Two strictly correlated electrons in a power-law cloud with a dome-shaped core

In continuous three-dimensional space, two electrons have a density ρ that is the sum of a part ∝ (1 − r²/4)³ for r < 2, holding 1.2, and a part ∝ (1 + r²/16)⁻⁵, holding 0.8. Pairs at distance d repel with w = 1/d. V is the least mean repulsion of any plan, a joint distribution of the two positions with density ρ.

Bounds on the repulsion are rounded outwards (lower ones down, upper ones up). Gaps come from the printed numbers.

The distance is at most r₁ + r₂, with equality on opposite sides of the centre. Its mean is therefore at most ∫rρ ≈ 1.2·(63/64) + 0.8·2.716 ≈ 3.354, and as w is falling and convex, V ≥ w(∫rρ) ≥ 0.298. Placing the second electron at −r₁ gives V ≤ ∫ρ/(4r) ≤ 0.471. Convexity also makes it best to match small radii with large ones, since swapping partners brings two distances closer together whenever one pair has both larger radii. With N(r) the mean number within r, the optimal plan has N(r₁) = t and N(r₂) = 2 − t, for t uniform in (0, 1). The two radii meet at r = 1.24.

To bound its energy, cut t into K equal slices. Since w is convex, a pair's mean repulsion in a slice is at least w at its mean distance (Jensen), and at most the chord of w there, drawn across all distances that the positions' ranges allow (w at the least, if they are unbounded). For K = 5, with the chords from unrounded radii:
t | inner radius | outer radius | mean distance | repulsion ≥ | ≤
0 to 0.2 | 0 to 0.607 | 3.43 to ∞ | 0.447 + 4.72 | 0.193 | 0.292
0.2 to 0.4 | 0.607 to 0.795 | 2.44 to 3.43 | 0.706 + 2.90 | 0.277 | 0.285
0.4 to 0.6 | 0.795 to 0.948 | 1.72 to 2.44 | 0.873 + 2.06 | 0.340 | 0.348
0.6 to 0.8 | 0.948 to 1.09 | 1.42 to 1.72 | 1.020 + 1.552 | 0.388 | 0.392
0.8 to 1 | 1.09 to 1.24 | 1.24 to 1.42 | 1.165 + 1.327 | 0.401 | 0.403

Averaging over the slices, with the last upper bound standing for V in gap/V:
K | V ≥ | V ≤ | gap/V | time
1 | 0.298 | 0.806 | 158% | <0.01 s
2 | 0.314 | 0.446 | 41% | <0.01 s
5 | 0.3198 | 0.3440 | 7.5% | 0.01 s
20 | 0.32206 | 0.32479 | 0.85% | 0.03 s
100 | 0.322325 | 0.322618 | 0.091% | 0.1 s
500 | 0.322356 | 0.322395 | 0.012% | 0.6 s

The dual certificate is the Kantorovich potential u, with u′(r) = w′(r + f), where f is the partner's radius, and u(∞) = 0. Then u(r₁) + u(r₂) − w(d) is greatest on the plan, where it equals 0.593, so V = ∫ρu − 0.593. Uncertified values:
r | N(r) | f | w(r + f) | u(r) | u(f)
0.21 | 0.010 | 7.36 | 0.132 | 0.591 | 0.134
0.37 | 0.050 | 5.173 | 0.180 | 0.587 | 0.186
0.55 | 0.153 | 3.77 | 0.231 | 0.579 | 0.245
0.71 | 0.302 | 2.87 | 0.279 | 0.569 | 0.303
0.84 | 0.456 | 2.23 | 0.326 | 0.557 | 0.362
0.95 | 0.603 | 1.72 | 0.375 | 0.543 | 0.424
1.1 | 0.812 | 1.409 | 0.399 | 0.520 | 0.471
1.2 | 0.947 | 1.29 | 0.402 | 0.504 | 0.491
1.3 | 1.071 | 1.19 | 0.402 | 0.488 | 0.507
1.5 | 1.269 | 1.042 | 0.393 | 0.456 | 0.529
2.4 | 1.589 | 0.804 | 0.312 | 0.344 | 0.560
3.8 | 1.850 | 0.546 | 0.230 | 0.243 | 0.579